Lehmann's bounds on four ¹E′ levels of B₃¹³⁺ (equilateral triangle, R = 0.4 bohr)

Two electrons move in the continuum around fixed nuclei: B(1), B(2) and B(3) form an equilateral triangle of side R, where R = 0.4. In atomic units Ĥ = h₁ + h₂ + 1/r₁₂, with h = −∇²/2 − 5/r_B(1) − 5/r_B(2) − 5/r_B(3). Energies omit the nuclear repulsion, 3·25/0.4 = 187.5. The point group is D3h, with B(1) at (0.23, 0, 0), B(2) at (−0.12, 0.20, 0) and B(3) at (−0.12, −0.20, 0). In the sector ¹E′ (transforming like x), the levels are E₀ ≤ E₁ ≤ …, with each multiplet counted once. Enclose the lowest few together.

Energy bounds are rounded outwards (lower ones and ρ down, upper ones up), and certified gaps are rounded up. Heights above E₀ and their percentages come from the printed bounds.

The states of h below −5.1 are counted by the eigenvalues above 1 of its Birman–Schwinger kernel. Expanding that in 1950 Sturmians, with a bound on the rest, shows that eigenvalue number 31 is at most 0.961, so there are only 30: 7×a₁′ + 6×e′ + 4×a₂″ + 3×e″ + a₂′. Gaussian orbitals |i⟩ approximate those, and 2×e′ + e″ + 2×a₁′ + a₂″ more allow for correlation. Bounds on their residuals prove h ≥ Σ eᵢ|i⟩⟨i| − 5.1(1 − P), where P projects on all 39. These are the main ones used below, with their radius about the centre of charge and their e:

orbital | √⟨r²⟩ | e
1a₁′ | 0.289 | −42.951
1e′ | 0.397 | −27.876
2e′ | 0.72 | −13.512
3e′ | 0.94 | −11.752
4e′ | 1.4 | −7.414
5e′ | 1.3 | −6.934
6e′ | 1.7 | −6.654

Without repulsion a configuration has its bare energy, the sum of its e. A state with an electron outside P is only known to lie above −42.951 − 5.1 = −48.051, a ceiling on every bound from these orbitals. Bazley's projection restores part of the repulsion: by Cauchy–Schwarz, 1/r₁₂ is at least the operator that is (Q r₁₂ Q)⁻¹ on a set Q of configurations and 0 elsewhere, so that replacement lowers every level.

Alone in Q, a configuration is lifted by 1/⟨r₁₂⟩, which is less than its true ⟨1/r₁₂⟩, while the others stay at their bare energies. The lowest few are:

sector | configuration | bare | ⟨r₁₂⟩ | bare + 1/⟨r₁₂⟩ | ⟨1/r₁₂⟩
¹E′ | 1a₁′ 1e′ | −42.951 − 27.876 = −70.827 | 0.3820 | −68.21 | 3.50
¹E′ | 1a₁′ 2e′ | −42.951 − 13.512 = −56.463 | 0.7154 | −55.07 | 1.81
¹E′ | (1e′)² | −27.876 − 27.876 = −55.752 | 0.5133 | −53.80 | 2.58
¹E′ | 1a₁′ 3e′ | −42.951 − 11.752 = −54.703 | 0.9192 | −53.62 | 1.44
¹E′ | 1a₁′ 4e′ | −42.951 − 7.414 = −50.365 | 1.378 | −49.64 | 0.978
¹E′ | 1a₁′ 5e′ | −42.951 − 6.934 = −49.885 | 1.251 | −49.09 | 0.916
¹E′ | 1a₁′ 6e′ | −42.951 − 6.654 = −49.605 | 1.633 | −48.99 | 0.828

That projection supplies a ρ ≤ Eₙ. Take the lowest n Ritz functions ψ of K correlated Gaussians, with upper bounds λ and residuals r = (Ĥ − λ)ψ. If their matrix of (Ĥ − x)(Ĥ − ρ) has k negative eigenvalues, then at least k levels lie between x and ρ, so Eₙ₋ₖ > x. That is Lehmann's bound. Even with half its kinetic energy, h is certified to stay above −56. So with T the electrons' kinetic energy and any s > 0, Ĥ + c ≥ (T + s)/2 for c = 112 + s/2. Dividing the product by Ĥ + c gives a weighted bound, in which (ρ + c)μ takes the place of ‖r‖² when x is near λ, for a certified μ ≥ 2⟨r|(T + s)⁻¹|r⟩. For comparison, "one by one" estimates the gap from applying that to single functions from the top down, each taking as its ρ the better of the result for the level above and Bazley's bound on it.

¹E′ has 9·8 (a₁′⊗e′) + 8·9/2 (e′⊗e′) + 8·1 (e′⊗a₂′) + 5·4 (a₂″⊗e″) + 4·5/2 (e″⊗e″) = 146 configurations. With Q made from the lowest orbitals:

orbitals | size of Q | E₀ ≥ | E₁ ≥ | E₂ ≥ | E₃ ≥ | E₄ ≥
3 | 2 | −68.174 | −56.463 | −54.703 | −53.768 | −50.365
5 | 3 | −68.171 | −56.463 | −54.703 | −53.765 | −50.365
9 | 9 | −68.103 | −55.056 | −54.703 | −53.647 | −50.365
13 | 18 | −68.031 | −55.054 | −53.625 | −53.522 | −50.365
18 | 37 | −68.012 | −54.998 | −53.600 | −53.507 | −49.885
30 | 87 | −67.987 | −54.996 | −53.576 | −53.464 | −49.583
35 | 117 | −67.880 | −54.935 | −53.505 | −53.374 | −49.480
39 | 146 | −67.701 | −54.923 | −53.387 | −53.301 | −49.471

Take n = 4, ρ = −49.48, s = 20 and c = 122. In brackets is each Ritz value's gap to its weighted lower bound, with both rounded outwards:

K | λ₀ | λ₁ | λ₂ | λ₃ | seconds
4 | −64.692 (51.153) | −51.849 (54.234) | −50.652 (46.777) | −49.955 (30.307) | 0.5
8 | −66.601 (19.632) | −53.152 (31.944) | −52.156 (25.305) | −51.875 (20.946) | 1
16 | −67.202 (3.695) | −54.546 (14.714) | −52.817 (11.759) | −52.717 (9.391) | 2.1
32 | −67.391 (0.478) | −54.779 (2.251) | −53.234 (2.896) | −53.020 (2.635) | 5.1
64 | −67.431 (0.082) | −54.841 (0.486) | −53.292 (0.631) | −53.080 (0.545) | 16
128 | −67.438 (0.015) | −54.854 (0.082) | −53.304 (0.110) | −53.091 (0.101) | 55

At K = 128, the certified gaps compare with the estimates from the matrix's diagonal alone:

level | ‖r‖²/(ρ − λ) | unweighted gap | μ(ρ + c)/(ρ − λ) | weighted gap | one by one
E₀ | 43.5/17.958 ≈ 2.4 | 2.6 | 0.00334·72.52/17.958 ≈ 0.013 | 0.015 | 0.018
E₁ | 44.0/5.374 ≈ 8.2 | 11 | 0.00601·72.52/5.374 ≈ 0.081 | 0.082 | 0.28
E₂ | 42.7/3.824 ≈ 11 | 12 | 0.00570·72.52/3.824 ≈ 0.11 | 0.110 | 3.5
E₃ | 44.0/3.611 ≈ 12 | 10 | 0.00505·72.52/3.611 ≈ 0.10 | 0.101 | 0.10

level | leading configurations (uncertified) | best enclosure | height above E₀
E₀ | 1a₁′ 1e′ over 99% | [−67.453, −67.438] | —
E₁ | 1a₁′ 2e′ 91%, (1e′)² 8% | [−54.923, −54.854] (Bazley's) | [12.515, 12.599] (±0.33%)
E₂ | 1a₁′ 3e′ 96% | [−53.387, −53.304] (Bazley's) | [14.051, 14.149] (±0.35%)
E₃ | (1e′)² 88%, 1a₁′ 2e′ 7% | [−53.192, −53.091] | [14.246, 14.362] (±0.41%)